Local energies for Rydberg atoms with blockade on a graph of six sites and ten bonds

The bonds ⟨ij⟩ are 1–2, 1–3, 2–3, 2–4, 2–5, 3–4, 3–5, 3–6, 4–6, 5–6. Each atom is 0 or 1 (excited, at energy δ), and bonded atoms are never both excited. Each allowed flip has amplitude −g. Enclose the lowest eigenvalue E₀ for
  (a) g = 1; δ = −3
  (b) g = 1; δ = 1 on sites 1, 3 and 0 elsewhere
  (c) g = 1; δ = 1

Bounds are rounded outwards (lower ones down, upper ones up). Percentages come from the rounded numbers as printed.

(a) No off-diagonal element is positive, so by Perron–Frobenius some ground state is nonnegative and has every symmetry. Up to the site permutation (4 5), the amplitudes (with their weights) are ψ₁ on 000000 (1), ψ₂ on 100000 (1), ψ₃ on 010000 (1), ψ₄ on 001000 (1), ψ₅ on 000100 (2), ψ₆ on 000001 (1), ψ₇ on 100100 (2), ψ₈ on 100001 (1), ψ₉ on 010001 (1), ψ₁₀ on 000110 (1), ψ₁₁ on 100110 (1). The weight w counts the configurations that share an amplitude. H is symmetric for the squared norm Σ wψ², and ⟨H⟩ = Σ wψ(Hψ)/Σ wψ². On the amplitudes, H acts as
  (Hψ)₁ = −ψ₂ − ψ₃ − ψ₄ − 2ψ₅ − ψ₆
  (Hψ)₂ = −ψ₁ − 3ψ₂ − 2ψ₇ − ψ₈
  (Hψ)₃ = −ψ₁ − 3ψ₃ − ψ₉
  (Hψ)₄ = −ψ₁ − 3ψ₄
  (Hψ)₅ = −ψ₁ − 3ψ₅ − ψ₇ − ψ₁₀
  (Hψ)₆ = −ψ₁ − 3ψ₆ − ψ₈ − ψ₉
  (Hψ)₇ = −ψ₂ − ψ₅ − 6ψ₇ − ψ₁₁
  (Hψ)₈ = −ψ₂ − ψ₆ − 6ψ₈
  (Hψ)₉ = −ψ₃ − ψ₆ − 6ψ₉
  (Hψ)₁₀ = −2ψ₅ − 6ψ₁₀ − ψ₁₁
  (Hψ)₁₁ = −2ψ₇ − ψ₁₀ − 9ψ₁₁
The row sums are −6, −7, −5, −4, −6, −6, −9, −8, −8, −9, −12, so E₀ ≥ −12 (Gershgorin).

For any positive ψ, the lowest level is a weighted average of the entry-by-entry ratios Hψ/ψ, as the overlap of ψ with that nonnegative ground state shows. So the least ratio is a lower bound (Barta), while ⟨H⟩ is an upper bound. ψ = (1, 1, 1, 1, 1, 1, 2, 1, 1, 2, 6) gives Hψ = (−6, −9, −5, −4, −8, −6, −20, −8, −8, −20, −60), with ratios −6, −9, −5, −4, −8, −6, −10, −8, −8, −10, −10. The least gives E₀ ≥ −10, and ⟨H⟩ = (−6 − 9 − 5 − 4 − 16 − 6 − 80 − 8 − 8 − 40 − 360)/(1 + 1 + 1 + 1 + 2 + 1 + 8 + 1 + 1 + 4 + 36) = −542/57 ≤ −9.5087.

ψ = (3, 8, 1, 1, 8, 2, 24, 3, 1, 24, 78) gives Hψ = (−28, −78, −7, −6, −75, −13, −238, −28, −9, −238, −774), with ratios of about −9.33, −9.75, −7, −6, −9.375, −6.5, −9.92, −9.33, −9, −9.92, −9.92. The least gives E₀ ≥ −129/13 ≥ −9.9231, and ⟨H⟩ = (−84 − 624 − 7 − 6 − 1200 − 26 − 11424 − 84 − 9 − 5712 − 60372)/(9 + 64 + 1 + 1 + 128 + 4 + 1152 + 9 + 1 + 576 + 6084) ≤ −9.9075.

Hence −9.9231 ≤ E₀ ≤ −9.9075, a gap of 1.7% of the trial energy's depth below the best unsymmetrized configuration (at −9). Numerically (uncertified) E₀ ≈ −9.9106, so the lower bound has 80% of the slack.

(b) Now
  (Hψ)₁ = −ψ₂ − ψ₃ − ψ₄ − 2ψ₅ − ψ₆
  (Hψ)₂ = −ψ₁ + ψ₂ − 2ψ₇ − ψ₈
  (Hψ)₃ = −ψ₁ − ψ₉
  (Hψ)₄ = −ψ₁ + ψ₄
  (Hψ)₅ = −ψ₁ − ψ₇ − ψ₁₀
  (Hψ)₆ = −ψ₁ − ψ₈ − ψ₉
  (Hψ)₇ = −ψ₂ − ψ₅ + ψ₇ − ψ₁₁
  (Hψ)₈ = −ψ₂ − ψ₆ + ψ₈
  (Hψ)₉ = −ψ₃ − ψ₆
  (Hψ)₁₀ = −2ψ₅ − ψ₁₁
  (Hψ)₁₁ = −2ψ₇ − ψ₁₀ + ψ₁₁
The row sums are −6, −3, −2, 0, −3, −3, −2, −1, −2, −3, −2, so E₀ ≥ −6.

ψ = (6, 4, 3, 2, 4, 3, 3, 2, 2, 4, 3) gives Hψ = (−20, −10, −8, −4, −13, −10, −8, −5, −6, −11, −7), with ratios of about −3.33, −2.5, −2.67, −2, −3.25, −3.33, −2.67, −2.5, −3, −2.75, −2.33. The least gives E₀ ≥ −10/3 ≥ −3.3334, and ⟨H⟩ = (−120 − 40 − 24 − 8 − 104 − 30 − 48 − 10 − 12 − 44 − 21)/(36 + 16 + 9 + 4 + 32 + 9 + 18 + 4 + 4 + 16 + 9) = −461/157 ≤ −2.9363.

ψ = (20, 10, 9, 5, 12, 11, 7, 6, 7, 10, 6) gives Hψ = (−59, −30, −27, −15, −37, −33, −21, −15, −20, −30, −18), with ratios of about −2.95, −3, −3, −3, −3.08, −3, −3, −2.5, −2.86, −3, −3. The least gives E₀ ≥ −37/12 ≥ −3.0834, and ⟨H⟩ = (−1180 − 300 − 243 − 75 − 888 − 363 − 294 − 90 − 140 − 300 − 108)/(400 + 100 + 81 + 25 + 288 + 121 + 98 + 36 + 49 + 100 + 36) = −3981/1334 ≤ −2.9842.

Hence −3.0834 ≤ E₀ ≤ −2.9842, a gap of 3.3% of the trial energy's depth below the best unsymmetrized configuration (at 0). Numerically E₀ ≈ −2.9876, so the lower bound has 97% of the slack.

(c) Now
  (Hψ)₁ = −ψ₂ − ψ₃ − ψ₄ − 2ψ₅ − ψ₆
  (Hψ)₂ = −ψ₁ + ψ₂ − 2ψ₇ − ψ₈
  (Hψ)₃ = −ψ₁ + ψ₃ − ψ₉
  (Hψ)₄ = −ψ₁ + ψ₄
  (Hψ)₅ = −ψ₁ + ψ₅ − ψ₇ − ψ₁₀
  (Hψ)₆ = −ψ₁ + ψ₆ − ψ₈ − ψ₉
  (Hψ)₇ = −ψ₂ − ψ₅ + 2ψ₇ − ψ₁₁
  (Hψ)₈ = −ψ₂ − ψ₆ + 2ψ₈
  (Hψ)₉ = −ψ₃ − ψ₆ + 2ψ₉
  (Hψ)₁₀ = −2ψ₅ + 2ψ₁₀ − ψ₁₁
  (Hψ)₁₁ = −2ψ₇ − ψ₁₀ + 3ψ₁₁
The row sums are −6, −3, −1, 0, −2, −2, −1, 0, 0, −1, 0, so E₀ ≥ −6.

ψ = (4, 2, 2, 1, 2, 2, 1, 1, 1, 1, 1) gives Hψ = (−11, −5, −3, −3, −4, −4, −3, −2, −2, −3, 0), with ratios −2.75, −2.5, −1.5, −3, −2, −2, −3, −2, −2, −3, 0. The least gives E₀ ≥ −3, and ⟨H⟩ = (−44 − 10 − 6 − 3 − 16 − 8 − 6 − 2 − 2 − 3)/(16 + 4 + 4 + 1 + 8 + 4 + 2 + 1 + 1 + 1 + 1) = −100/43 ≤ −2.3255.

ψ = (16, 8, 6, 5, 7, 7, 4, 4, 3, 4, 3) gives Hψ = (−40, −20, −13, −11, −17, −16, −10, −7, −7, −9, −3), with ratios of about −2.5, −2.5, −2.17, −2.2, −2.43, −2.29, −2.5, −1.75, −2.33, −2.25, −1. The least gives E₀ ≥ −5/2 = −2.5, and ⟨H⟩ = (−640 − 160 − 78 − 55 − 238 − 112 − 80 − 28 − 21 − 36 − 9)/(256 + 64 + 36 + 25 + 98 + 49 + 32 + 16 + 9 + 16 + 9) = −1457/610 ≤ −2.3885.

Hence −2.5 ≤ E₀ ≤ −2.3885, a gap of 4.7% of the trial energy's depth below the best unsymmetrized configuration (at 0). Numerically E₀ ≈ −2.4003, so the lower bound has 89% of the slack.